A one-dimensional cluster A₄B with contact forces

The real line holds four bosons A of mass 2 and one particle B of mass 1. H = Σpᵢ²/2mᵢ + Σgᵢⱼδ(xᵢ − xⱼ) over ten pairs (ħ = 1), where g(AA) = −1 and g(AB) = −2. Is A₄B stable, and where is the bottom E of its spectrum?

Decimal bounds, including those on the margin of stability, are rounded outwards (lower ones down, upper ones up). Percentages come from the printed bounds.

A pair of reduced mass μ has the cusp exp(−κ|x|), with κ = −μg: κ(AA) = 1 × 1 = 1 and κ(AB) = 2 × 2/3 = 4/3. So A₂ is bound at −½ × 1 × 1 = −1/2 and AB is bound at −½ × 4/3 × 2 = −4/3.

Hall–Post: the internal kinetic energy is the sum of the pairs' relative ones with weights (mᵢ + mⱼ)/9, and each weight divides that pair's energy. That gives E ≥ −6 × (1/2)/(4/9) − 4 × (4/3)/(1/3) = −91/4 = −22.7500.

Barta: E is at least the least Hψ/ψ of any positive ψ. The product ψ of the ten cusps cancels every δ, and decays in each gap at the rate a = Σκ of the pairs spanning it. With vᵢ = −∂ᵢ ln ψ/mᵢ, the three orderings up to reflection have
ordering | a | v | Hψ/ψ = −Σ½mv² | probability
AAAAB | 13/3, 20/3, 7, 16/3 | −13/6, −7/6, −1/6, 5/6, 16/3 | −169/36 − 49/36 − 1/36 − 25/36 − 128/9 = −21 | 65/187
AAABA | 13/3, 20/3, 7, 13/3 | −13/6, −7/6, −1/6, 8/3, 13/6 | −169/36 − 49/36 − 1/36 − 32/9 − 169/36 = −43/3 | 80/187
AABAA | 13/3, 20/3, 20/3, 13/3 | −13/6, −7/6, 0, 7/6, 13/6 | −169/36 − 49/36 − 49/36 − 169/36 = −109/9 | 42/187
The least value, in AAAAB, proves E ≥ −21. The probabilities go as 1/Πa, halved for AABAA with no separate mirror image, and averaging gives E ≤ −533/33 ≤ −16.1515.

The v need not be a gradient. Squaring ∂ᵢ + mᵢvᵢ proves E ≥ −max Σ½mv² whenever the separation speeds of two neighbours, before and after their exchange, add up to at least −2g: 2 for AA and 4 for AB. The optimum rounds to this, with v reversed and negated in mirror images.
ordering | v | Σ½mv²
AAAAB | −2.07, −1.07, −0.07, 0.93, 4.52 | 16.5148
AAABA | −2.27, −1.27, −0.27, 2.26, 2.67 | 16.5214
AABAA | −2.47, −1.47, 0, 1.47, 2.47 | 16.5236
In AAAAB, for instance, AA has 2 × 1 = 2 and AB has 3.59 + 0.41 = 4 with AAABA. Hence E ≥ −16.5236.

For an upper bound, let the rate in a gap depend freely on the two groups that it separates: a = 4.6 for A–A₃B, 4.7 for B–A₄, 7 for A₂–A₂B and 7 for AB–A₃.
ordering | probability, rounded to sum to 1 | v | Σ½mv² | contacts Σga
AAAAB | 0.3949 | −2.3, −1.2, 0, 1.15, 4.7 | 19.10 | −4.6 − 7 − 7 − 9.4 = −28
AAABA | 0.4034 | −2.3, −1.2, 0, 2.4, 2.3 | 14.90 | −4.6 − 7 − 14 − 9.2 = −34.8
AABAA | 0.2017 | −2.3, −1.2, 0, 1.2, 2.3 | 13.46 | −4.6 − 14 − 14 − 4.6 = −37.2
The unrounded entries give E ≤ −16.3322, and sums of 3, 8 and 24 such functions, with identical particles told apart and then symmetrized, give −16.3710, −16.3857 and −16.3915 (9.8 s).

Against E ≤ −16.3915, relative gaps are 39% for Hall–Post, 28% for Barta and 0.78% for the unrounded v, whose bound is −16.5189 (10 ms). Uncertified, the optimum's multipliers (and the trial state) give probability 0.443 (0.411) to AAAAB, 0.376 (0.394) to AAABA and 0.181 (0.195) to AABAA, while ⟨δ⟩ is 2.27 (2.30) for AA and 2.43 (2.37) for AB.

The same bound on the fragments gives thresholds of at least −9.1142 for A + A₃B, −5 for B + A₄, at least −4.7163 for A₂ + A₂B and −10/3 for AB + A₃. So A₄B is stable, by at least 7.2773, or about 44% of |E|.